Building the Kantorovich potential of six electrons on 9 sites of a Lieb lattice

A finite lattice model has six electrons, at most two per site. The sites are A (0,0), B (2,0), C (0,1), D (1,1), E (2,1), F (3,1), G (0,2), H (2,2), J (0,3):

  A   B
  C D E F
  G   H
  J

The Coulomb pair energy 60/r is rounded to w = 60, 42, 30, 27, 21, 20, 19, 17 at squared distances r² = 1, 2, 4, 5, 8, 9, 10, 13. A pair on one site has w = 90. The mean occupations are ρ = A 0.5, B 0.3, C 1, D 0.6, E 0.7, F 0.8, G 0.9, H 0.5, J 0.7. A plan is a mixture of configurations (lists of occupied sites) with these means, and V is the least mean repulsion of any plan. No quantum state with these occupations has less.

The pair energies are
   A  B  C  D  E  F  G  H  J
A 90 30 60 42 27 19 30 21 20
B    90 27 42 60 42 21 30 17
C       90 60 30 20 60 27 30
D          90 60 30 42 42 27
E             90 60 27 60 21
F                90 19 42 17
G                   90 30 60
H                      90 27
J                         90

Given any potential u on the sites, call a configuration's repulsion minus its sum of u its net energy. If c is the lowest of the 1554 net energies, averaging gives V ≥ c + Σ u_i ρ_i. Start from the Hartree potential Σ_j w_ij ρ_j, rounded: u = A 225, B 216, C 290, D 291, E 278, F 224, G 279, H 238, J 220. The lowest is CDEFGJ, with c = 563 − 290 − 291 − 278 − 224 − 279 − 220 = −1019, so V ≥ −1019 + 1539.8 = 520.8.

If every lowest configuration has at most k electrons in a set S, but ρ(S) > k, raising u on S by δ gains δ(ρ(S) − k), until a fuller configuration ties. Each step scans many sets for an S with a large gain. It lists the configurations that are lowest, then one that ties with them soonest and its present net energy.
1. S = ABCDH has ρ = 2.9 but gets 2 from CDEFGJ. BCCFHJ has 4 there, at 473 − 216 − 290 − 290 − 224 − 238 − 220 = −1005, so δ = 14/2 = 7. Now u = (232, 223, 297, 298, 278, 224, 279, 245, 220), c = −1033, V ≥ 527.1.
2. S = ABEGHJ has ρ = 3.6 but gets 3 from BCCFHJ, CDEFGJ. ACEFGJ has 4 there, at 500 − 232 − 297 − 278 − 224 − 279 − 220 = −1030, so δ = 3. Now u = (235, 226, 297, 298, 281, 224, 282, 248, 223), c = −1042, V ≥ 528.9.
3. S = EH has ρ = 1.2 but gets 1 from ACEFGJ, ADEFGJ, ADFGHJ, BCCFHJ, CDEFGJ. ACEEGJ has 2 there, at 560 − 235 − 297 − 281 − 281 − 282 − 223 = −1039, so δ = 3. Now u = (235, 226, 297, 298, 284, 224, 282, 251, 223), c = −1045, V ≥ 529.5.
4. S = ABCDG has ρ = 3.3 but gets at most 3 from ACEEGJ, ACEFGJ, ADEFGJ, ADFGHJ, BCCEHJ, BCCFHJ, CCEFHJ, CDEFGJ. ADFGGH has 4 there, at 528 − 235 − 298 − 224 − 282 − 282 − 251 = −1044, so δ = 1. Now u = (236, 227, 298, 299, 284, 224, 283, 251, 223), c = −1048, V ≥ 529.8.
5. S = ACD has ρ = 2.1 but gets 2 from ACEEGJ, ACEFGJ, ADEFGJ, ADFGGH, ADFGHJ, BCCEHJ, BCCFHJ, BCDFGH, CDEFGJ. ACDFGH has 3 there, at 544 − 236 − 298 − 299 − 224 − 283 − 251 = −1047, so δ = 1. Now u = (237, 227, 299, 300, 284, 224, 283, 251, 223), c = −1050, V ≥ 529.9.

The lowest configurations can now be mixed into ρ, and such a plan attains the bound:
probability | configuration | repulsion | sum of u
0.2 | ACEEGJ | 560 | 1610
0.2 | BCCFHJ | 473 | 1523
0.2 | CDEFGJ | 563 | 1613
0.1 | ACDFGH | 544 | 1594
0.1 | ADEFGJ | 501 | 1551
0.1 | ADFGGH | 528 | 1578
0.1 | BCDFGH | 534 | 1584
Hence V = 0.2·560 + 0.2·473 + 0.2·563 + 0.1·544 + 0.1·501 + 0.1·528 + 0.1·534 = 529.9, which is 239.55 below the mean field, ½Σ_ij w_ij ρ_i ρ_j = 769.45. Relative to that 239.55, the gap was 3.8% initially, 1.2% after step 1, 0.17% after step 3 and 0.042% after step 4.